Delsarte–Yudin bounds for 4 particles on the sphere S² with the attractive–repulsive power law r⁶ − 10r²

N = 4 classical particles lie on the unit sphere in ℝ³, and r is the chord between two. The energy E sums r⁶ − 10r² over all 6 pairs, and E₀ is its minimum. Particles may coincide.

Bounds, including those on the energy's second difference in N, are rounded outwards (lower ones down, upper ones up). Gaps and the slack on the trial come from the printed bounds.

Write r⁶ − 10r² as f(t), with t = x·y = 1 − r²/2. The zonal polynomials of S² are P₁ = t, P₂ = (3t² − 1)/2, P₃ = (5t³ − 3t)/2, P₄ = (35t⁴ − 30t² + 3)/8, P₅ = (63t⁵ − 70t³ + 15t)/8, … By the addition theorem, each structure factor S_k = 1 + (1/2) Σ_pairs P_k(t) is a sum of squares. For h = Σ c_k P_k,
E = 8 c₀ − 2 h(1) + Σ_pairs (f − h) + 2 Σ_(k≥1) c_k S_k,
so E₀ ≥ 8 c₀ − 2 h(1) if h ≤ f and c₁, c₂, … ≥ 0. Numerically f = −4.00 − 8.80 P₁ + 16.0 P₂ − 3.20 P₃. The negative P₁ term rules out h = f.

Linear programs find h, and interval arithmetic proves h ≤ f. The dual optimum (uncertified) gives a particle w partners at each contact point t, and its first negative S_k shows the least degree worth trying next.
degree | t (w) with w ≥ 0.01 | f(t) | lower bound | next S_k ≤ −0.002 (k ≤ 30) | seconds
1 | 0.087 (3) | −12.172 | −73.1 | S₂ = −0.47 | 0.05
2 | 0.225 (2.8), 1 (0.19) | −11.776, 0 | −66.16 | – | 0.02

The best of 300 descents has, numerically, the point group C4v and the same distances around every particle. Its pairs lie at t = −0.155 (×2), 0.423 (×4), where f = −10.78, −10.01 (at the unrounded t). Its S_k start 1.7, 0.072, 0.33, 0.98, 1.2, 1.5. Its verified energy gives −66.16 ≤ E₀ ≤ −61.58. Random positions average −24.00, so the correlation energy (the amount that the upper bound saves) is 37.58. Relative to the correlation energy, the gap is 31% at degree 1 and 12% at 2.

A short certificate is exactly
h = −8.271 + 8.27 P₂,
with h ≤ f proved on 10 subintervals. It has h(1) = −0.001 against f(1) = 0, so E₀ ≥ −66.17. Its slack on the trial is 4.59. From unrounded values, S₂ supplies 25.9% of that. The table shares out the rest, assigning the trial's pairs to the nearest local minimum of f − h.
t | P₂ | f | h | pairs | share of slack
0.225 | −0.424 | −11.776 | −11.778 | 6 | 74.1%
1 | 1 | 0 | −0.001 | 0 | 0%

The same h gives E₀ ≥ −4.1355N² + 0.0005N for every N.
N | lower | trial's sites × occupancy | upper
3 | −37.218 | 3×1 | −36.514
4 | −66.17 | 4×1 | −61.58
5 | −103.39 | 2×2 + 1×1 | −97.37
6 | −148.88 | 3×2 | −146.05
With the best bounds for 4, this puts E₀(5) − 2E₀(4) + E₀(3) between −18 and −1.